A ring of 24 squares around 1/2 of a flux quantum

· · · · A B
C D E F G H
I J ○ ○ K L
M N ○ ○ ○ O
P Q R S T U
V W X · · ·

A flux f = 1/2 threads the hole ○, and the lettered unit squares are field-free, with Neumann walls. Bound the lowest eigenvalue λ₁ of the continuum magnetic Laplacian.

Bounds, including those on the difference between two levels, are rounded outwards (lower ones down, upper ones up). Gaps and that difference come from the printed bounds.

For an upper bound, let ψ have constant modulus, and let its phase change only across the strips from the hole to the outside: E, F, O, S and T of length 1; IJ, KL, MN and RX of length 2; AGK of length 3. They cross at right angles in K, and add like resistors, to Σ1/length = 22/3, so λ₁ ≤ π²/(24×22/3) ≤ 0.0561.

From below, split ψ into its means on the squares and a remainder, which costs at least π². That gives 1/λ₁ ≤ 1/a + 1/π², where a is the lowest level of the squares' graph Laplacian, with the phase π on QR and WX. Less 0.0284, that matrix has these Gaussian pivots:

square | neighbours | diagonal | pivot
A | B G | 1.9716 | 1.972
B | A H | 1.9716 | 1.464
C | D I | 1.9716 | 1.972
D | C E J | 2.9716 | 2.464
E | D F | 1.9716 | 1.566
F | E G | 1.9716 | 1.333
G | A F H K | 3.9716 | 2.539
H | B G L | 2.9716 | 1.575
I | C J M | 2.9716 | 2.314
J | D I N | 2.9716 | 1.663
K | G L | 1.9716 | 1.385
L | H K O | 2.9716 | 1.026
M | I N P | 2.9716 | 2.335
N | J M Q | 2.9716 | 1.560
O | L U | 1.9716 | 0.968
P | M Q V | 2.9716 | 2.312
Q | N P R W | 3.9716 | 2.482
R | Q S X | 2.9716 | 2.569
S | R T | 1.9716 | 1.582
T | S U | 1.9716 | 1.340
U | O T | 1.9716 | 0.195
V | P W | 1.9716 | 1.339
W | Q V X | 2.9716 | 1.213
X | R W | 1.9716 | 0.0012

All 24 are positive, so a > 0.0284 and λ₁ ≥ 0.0283. On Crouzeix–Raviart triangles of diameter h:

h | edges | Liu's bound | linear Ritz | gap/Ritz | time
1 | 161 | 0.0308 | 0.0371 | 17% | 40 ms
1/2 | 610 | 0.0323 | 0.0349 | 7.4% | 60 ms
1/4 | 2372 | 0.03303 | 0.03403 | 2.9% | 90 ms
1/8 | 9352 | 0.03332 | 0.03372 | 1.2% | 0.4 s

Given Liu's bound on a higher level, Lehmann–Goerisch with quartic elements encloses two.

f | graph bound | given | λ₁ | λ₂ | strips' bound
1/12 | 0.000996 | λ₃ ≥ 0.266 | 0.001160 to 0.001161 | 0.1099 to 0.1100 | π²/6336 ≤ 0.00156
1/6 | 0.00395 | λ₃ ≥ 0.28 | 0.004618 to 0.004619 | 0.09961 to 0.09963 | π²/1584 ≤ 0.00624
1/4 | 0.00883 | λ₃ ≥ 0.3 | 0.01029 to 0.01030 | 0.08587 to 0.08588 | π²/704 ≤ 0.0141
1/3 | 0.0153 | λ₃ ≥ 0.321 | 0.01800 to 0.01801 | 0.07118 to 0.07119 | π²/396 ≤ 0.0250
5/12 | 0.0231 | λ₃ ≥ 0.341 | 0.02713 to 0.02714 | 0.05744 to 0.05745 | 25π²/6336 ≤ 0.0390
1/2 | 0.0283 | λ₃ ≥ 0.349 | 0.03351 to 0.03352 | 0.04947 to 0.04948 | π²/176 ≤ 0.0561

At f = 1/2 they avoid crossing by 0.0159 to 0.0160, and the lower quartic state has these probabilities, in percent and uncertified (rounding makes the sum 99.8%):

  ·   ·   ·   · 1.8 1.6
7.0 6.3 4.7 2.9 1.7 1.3
7.1 6.8   ○   ○ 1.1 0.7
7.2 6.9   ○   ○   ○ 0.1
7.2 6.6 5.2 2.9 1.0 0.2
7.1 6.6 5.8   ·   ·   ·